Jaynes–Cummings–Hubbard model on the simple cubic lattice at filling 1

Each site of the infinite simple cubic lattice holds any number of photons a, and one two-level atom with lowering operator σ, so that n = a†a + σ†σ counts excitations. A site has 6 neighbours.
H = −Σ_⟨ij⟩ K_ij + Σ u_i, with K_ij = a_i†a_j + h.c. and u = −40(a†σ + σ†a).
Bound e, the lowest energy per site at mean density ⟨n⟩ = 1.

Bounds and percentage ranges are rounded outwards (lower ends down, upper ends up). Gaps and other percentages come from the printed numbers.

Anderson's bound writes H as a sum of overlapping cluster Hamiltonians h, each at least its lowest level. A chemical potential handles the density: replacing u by v = u + 25n shifts e by 25. Each h conserves N = Σ n, so small N can be diagonalized (levels at or near the minimum are rounded down, to certified floors). For the tail of large N, h is bounded by a sum of one-site floors, since ±K_ij ≤ n_i + n_j, and a tangent to the lower polariton, −40√n, gives u ≥ −30 − (40/3)n.
A bond has h = −K₁₂ + (1/6)(v₁ + v₂). On |σ, σ⟩, |a, σ⟩, |a, a⟩, |aσ, 0⟩, |a², 0⟩ (symmetrized) it is [25/3, −(20/3)√2, 0, 0, 0; −(20/3)√2, 25/3, −(20/3)√2, −1, 0; 0, −(20/3)√2, 25/3, 0, −2; 0, −1, 0, 25/3, −(20/3)√2; 0, 0, −2, −(20/3)√2, 25/3]. For N = 0…5 the lowest levels are 0, −3.019, −5.3508, −5.27, −4.696, −3.802. For whole n the floor is (17/18)n − 5 ≥ 0.92n − 5 on each end, so h ≥ 0.92N − 10, which is at least −4.48 from N = 6 on. So e ≥ −25 + 3 × (−5.3508) ≥ −41.053.

Trial states bound e from above. The best Gutzwiller product of one-site states that was found has n = 1. On-site energy −40 and hopping 0 give e ≤ −40.000. Products of clusters of 2 sites, holding 1/6 of the bonds, give −40.031. Those of 4 sites, holding 1/3 of the bonds, give −40.063. A pair gas starts from n = 1 everywhere, each site in its lowest state, with energy −40. Exciting a bond to the normalized first-order correction to its two sites costs Δ = 400/17, with matrix element τ = 1.213. Let ψ be the square root of a distribution that excites disjoint bonds with weight y² each, y = 0.05. As ψ ≥ 0 and no off-diagonal element of H is positive, other hops can be dropped, and a bond that is excited with probability w adds at most w(Δ − 2τ/y). The monomer–dimer recursion gives w ≥ 0.002433. With 3 bonds per site that adds at most −0.182, so e ≤ −40.182.

In the table, a cluster's bonds first have equal weights within a class, each with its share of its ends. Then each u, n and bond gets its own weight. The chemical potential is optimized for every entry. Sectors up to the listed N are certified one by one, on symmetric states, which hold the lowest level by Perron–Frobenius. A star is all the bonds at one site. An asterisk means that the tail's floor is reached, so a higher N could do better. Gaps from the reweighted bounds to −40.182 are relative to T = 0.354, the size of the retained hopping energy in the pair gas.
clusters | sites | N ≤ | states in the largest sector | e ≥ (equal) | e ≥ (reweighted) | gap | seconds
bonds | 2 | 18 | 37 | −41.053 | −41.053 | 246% | 0.05
pairs of adjacent bonds | 3 | 12 | 301 | −40.767 | −40.705* | 148% | 0.6
4-rings | 4 | 12 | 666 | −40.613 | −40.613 | 122% | 0.5
stars | 7 | 26 | 170005 | −40.382 | −40.330* | 42% | 140

For the stars, leaving the weights of n or of u unoptimized gives −40.361 or −40.382. With all weights free, also making equivalent sites agree on every P(n) up to n = 4 gives −40.325. Thus −40.325 ≤ e ≤ −40.182, and the Gutzwiller bound is too high by 51% to 92% of T.

With the hopping scaled by s, using reweighted 4-rings:
s | e ≥ | Gutzwiller e ≤
1/4 | −40.036 | −40.000
1/2 | −40.145 | −40.000
3/4 | −40.334 | −40.000
5/4 | −40.992 | −40.106
3/2 | −41.476 | −40.494
2 | −42.734 | −41.748
As e is concave in s, the true hopping energy at s = 1 is at least (−42.734 + 40.182)/1 = −2.552 and at most (−40.182 + 40.036)/0.75 < −0.194.